Free energy of a mixed-spin Heisenberg cluster on an open chain of 6

Quantum spins a, c, e of size 3/2 and b, d, f of size 1/2 have H = ΣJ S·S′ = a·b + c·d + e·f + 2 (b·c + d·e). With ħ and Boltzmann's constant 1, bound F = −T ln Z at T = 1.

Bounds are rounded outwards (lower ones down, upper ones up), and the gaps between them come from the printed numbers.

There are 4³ × 2³ = 512 states. With X = S(S + 1) = 15/4 and 3/4, the means mₙ of Hⁿ over them are m₁ = 0, m₂ = ΣJ²XX′/3 = (3×(3/4)×(15/4) + 2×4×(3/4)×(15/4))/3 = 165/16 and, with no triangles, m₃ = −ΣJ³XX′/6 = −(3×(3/4)×(15/4) + 2×8×(3/4)×(15/4))/6 = −285/32. Exact integer traces give the next ones as 62265/256, −155235/256, 31860525/4096, −259446915/8192.

Adding angular momenta, a·b ≥ −5/4, 2 b·c ≥ −5/2, c·d ≥ −5/4, 2 d·e ≥ −5/2 and e·f ≥ −5/4, so H ≥ −35/4. Parallel spins give the ceiling 21/4.

Z/512 is the mean over the spectrum of φ(x) = exp(−x), whose derivatives alternate in sign. A Gauss, Radau or Lobatto rule replaces the spectrum by a few weighted nodes with the same first K moments. It fixes none, one or both of those two ends as nodes, and the others are the roots of an orthogonal polynomial. By Hermite's remainder it overestimates Z if it has a node at −35/4, and otherwise underestimates it.
K = 2: Radau gives (33/278) φ(−35/4) + (245/278) φ(33/28) ≈ 749.1 + 0.3, so F ≥ −12.858.
   Radau gives (147/202) φ(−55/28) + (55/202) φ(21/4) ≈ 5.189 + 0.001, so F ≤ −7.885.
K = 3: Lobatto gives 0.05640 φ(−35/4) + 0.7418 φ(−29/38) + 0.2018 φ(21/4) ≈ 355.9 + 1.6 + 0.001, so F ≥ −12.118.
   Gauss, from the roots of 176x² + 152x − 1815, gives 0.43337 φ(−3.6720) + 0.5666 φ(2.808) ≈ 17.045 + 0.034, so F ≤ −9.076.
K = 4: Radau, from the roots of 16528x² − 16592x − 134067, gives 0.028497 φ(−35/4) + 0.5269 φ(−2.390) + 0.4446 φ(3.394) ≈ 179.8 + 5.8 + 0.01, so F ≥ −11.462.
   Radau, from the roots of 3408x² + 13232x − 14935, gives 0.26339 φ(−4.7963) + 0.6005 φ(0.9137) + 0.1361 φ(21/4) ≈ 31.89 + 0.24 + 0.0007, so F ≤ −9.708.
K = 5: Lobatto, from the roots of 208336x² + 392856x − 1230499, gives 0.016609 φ(−35/4) + 0.3624 φ(−3.550) + 0.50985 φ(1.664) + 0.11113 φ(21/4) ≈ 104.8 + 12.6 + 0.1 + 0.0006, so F ≥ −11.005.
   Gauss, from the roots of 32336x³ + 76216x² − 696829x − 497985, gives 0.15721 φ(−5.6757) + 0.5296 φ(−0.6788) + 0.31314 φ(3.998) ≈ 45.86 + 1.04 + 0.01, so F ≤ −10.086.
K = 6: Radau, from the roots of x³ + 0.568692x² − 19.7544x − 0.894443, gives 0.008662 φ(−35/4) + 0.21976 φ(−4.7167) + 0.5009 φ(−0.04522) + 0.2707 φ(4.193) ≈ 54.66 + 24.57 + 0.52 + 0.004, so F ≥ −10.618.
   Radau, from the roots of x³ + 4.94467x² − 11.5027x − 26.7403, gives 0.114379 φ(−6.11092) + 0.44626 φ(−1.5885) + 0.3602 φ(2.755) + 0.07916 φ(21/4) ≈ 51.557 + 2.185 + 0.023 + 0.0004, so F ≤ −10.222.

Twenty traces took 0.1 s. Gaps are relative to −T ln 512 − F, which is 4.09 at the last row's midpoint, and some odd K are skipped.
K | F ≥ | F ≤ | gap
6 | −10.618 | −10.222 | 9.7%
7 | −10.433 | −10.284 | 3.6%
8 | −10.364 | −10.311 | 1.3%
9 | −10.337 | −10.321 | 0.39%
10 | −10.3283 | −10.3240 | 0.11%
12 | −10.32516 | −10.32492 | 0.0059%
14 | −10.3249892 | −10.3249795 | 0.00024%
15 | −10.3249835 | −10.3249816 | 4.6×10⁻⁵%
For the lower bound at K = 6, the floor −7.33 from a certified diagonalization gives −10.418.

Lieb's coherent-state bounds put Z/512 between those of classical spins of lengths S and S + 1. On this tree they are products of sinh(u)/u over bonds, where u is |J|/T times the two lengths. The shorter spins have u = 3/4 (×3), 3/2 (×2) and the longer ones 15/4 (×3), 15/2 (×2), so −21.03 ≤ F ≤ −7.21.

The susceptibility has χT = tr M²e^(−H/T)/Z, with M = ΣSᶻ. The same rules bound that trace, on the spectrum weighted by M², and it is divided by the opposite bound on Z. The mean of M² over all states is ΣX/3 = 9/2, that of M²H is (2/9)ΣJXX′ = 35/8, and higher powers of H give 1615/32, 8765/128, 596605/512, 757375/2048. With K = 12:
T | F ≥ | F ≤ | χT ≥ | χT ≤
4 | −26.280 | −26.279 | 3.592 | 3.593
2 | −14.997 | −14.996 | 3.143 | 3.144
1 | −10.326 | −10.324 | 3.018 | 3.021
1/2 | −8.57 | −8.53 | 3.08 | 3.47
1/4 | −8.26 | −7.81 | 0.66 | 22.26